Sum-rule bounds on the Van Vleck susceptibility of H₃CAl

H₃CAl has C–Al in that order along the threefold axis z, and one H in the yz plane. It has C–H = 1.11 Å, C–Al = 2.00 Å and ∠HCAl = 112°. Ĥ is the Coulomb Hamiltonian of 8 electrons (14 more are frozen) in 8 orbitals: 2e⁴ 6a₁² 7a₁² of Hartree–Fock (RHF) in aug-cc-pVDZ, and the 4 virtual combinations spanning their coupled response to a magnetic field along z. Its rounded integrals define a finite-basis problem, not the continuum one. Energies are in Eh, with totals counted from E(RHF) = −281.505 Eh. The Fock levels are 2e −0.530 (51% on C), 6a₁ −0.473, 7a₁ −0.279 (77% on Al), v₁ 0.413, v₂ 0.514 and v₃ 1.893. Percentages are uncertified weights of orbitals on sets of like atoms and, below, of vectors in excitations i → a of the RHF determinant (only the largest are listed).

ψ is the lowest of 900 ¹A′ states (in Cs). An excited state n, at ω above it, has strength s = |⟨n|L_z|ψ⟩|², with the electrons' angular momentum taken about the centre of nuclear charge. Bound ξ_zz = ½Σs/ω in atomic units, from the sums m_k = Σsωᵏ, which are expectation values in ψ, and a sharp floor under ω. Bounds are rounded outwards. Widths are taken from the printed bounds; other table entries, intermediate steps and diagnostics use unrounded values.

L_z takes ψ into 864 excited ¹A″ states, as 94% 2e → v₁ and 4.0% 6a₁ → v₃. The lowest (82% 7a₁ → v₁) has ω ≥ Δ = 0.467. Both ψ and Δ come from an untimed diagonalization, and are then verified. The sums are m₀ = 2.19472, m₁ = 1.48690, m₂ = 1.20316 and m₃ = 1.33543. Putting every ω at Δ gives Unsöld's ξ_zz ≤ ½m₀/Δ = 1.0974/0.467 ≈ 2.35. The mean is a₁ = m₁/m₀ = 0.67749, so by convexity ξ_zz ≥ 1.0974/0.67749 ≈ 1.61. With the variance b₁² = m₂/m₀ − a₁² ≈ 0.08921, the worst case is a 2×2 matrix with elements a₁, b₁ and a* that has one level at Δ. That needs a* = 0.467 + 0.08921/(0.67749 − 0.467) ≈ 0.8908, so ξ_zz ≤ 1.0974/(0.67749 − 0.08921/0.8908) ≈ 1.91. From m₃ the true element is a₂ ≈ 1.980, and 1.0974/(0.67749 − 0.08921/1.980) ≈ 1.7351 is a lower bound again. In general the sums through m_2k fix k Lanczos steps, and ξ_zz = ½m₀/(a₁ − b₁²/(a₂ − b₂²/…)). As the derivatives of 1/ω alternate in sign, this is too low when cut off after a_k (Gauss), and too high when closed by the a* that puts a pole at Δ (Radau):
k | a_k | b_k | a* | ξ_zz ≥ | ≤ | width/middle
1 | 0.6775 | 0.2987 | 0.8908 | 1.61 | 1.91 | 17%
2 | 1.980 | 0.2405 | 0.5201 | 1.7351 | 1.7426 | 0.43%
3 | 2.469 | 0.8777 | 0.8623 | 1.73661 | 1.73748 | 0.050%
4 | 2.624 | 1.362 | 1.520 | 1.73682 | 1.73706 | 0.014%

The 4 steps take 3 ms. At k = 2, Gauss puts the rounded strengths 2.095 at 0.612 and 0.100 at 2.045, and Radau 0.188 at 0.467, 1.914 at 0.630 and 0.093 at 2.081. The uncertified spectrum's main lines are 2.07 at 0.610 (98% 2e → v₁), 0.0559 at 1.943 (73% 7a₁ → v₃) and 0.0374 at 2.112 (75% 6a₁ → v₃). Radau's pole at Δ gives 12% of its bound, but that level is dark. The upper side has 76% of the unrounded slack.

For comparison, coupled Hartree–Fock with all electrons and all of aug-cc-pVDZ gives ξ_zz = 1.97 (uncertified).

Changing C–Al from 2.00 Å, with new orbitals:
C–Al | Δ | m₀ | a₁ | b₁ | ξ_zz at k = 1 | at k = 4
1.70 Å | 0.449 | 2.159 | 0.6997 | 0.332 | [1.54, 1.88] | [1.67874, 1.67907]
2.30 Å | 0.469 | 2.208 | 0.6614 | 0.265 | [1.66, 1.92] | [1.76563, 1.76580]
2.70 Å | 0.460 | 2.214 | 0.6493 | 0.231 | [1.70, 1.92] | [1.78051, 1.78064]
3.20 Å | 0.446 | 2.212 | 0.6429 | 0.206 | [1.72, 1.92] | [1.78179, 1.78191]

So ξ_zz rises at each step from 1.70 Å to 3.20 Å.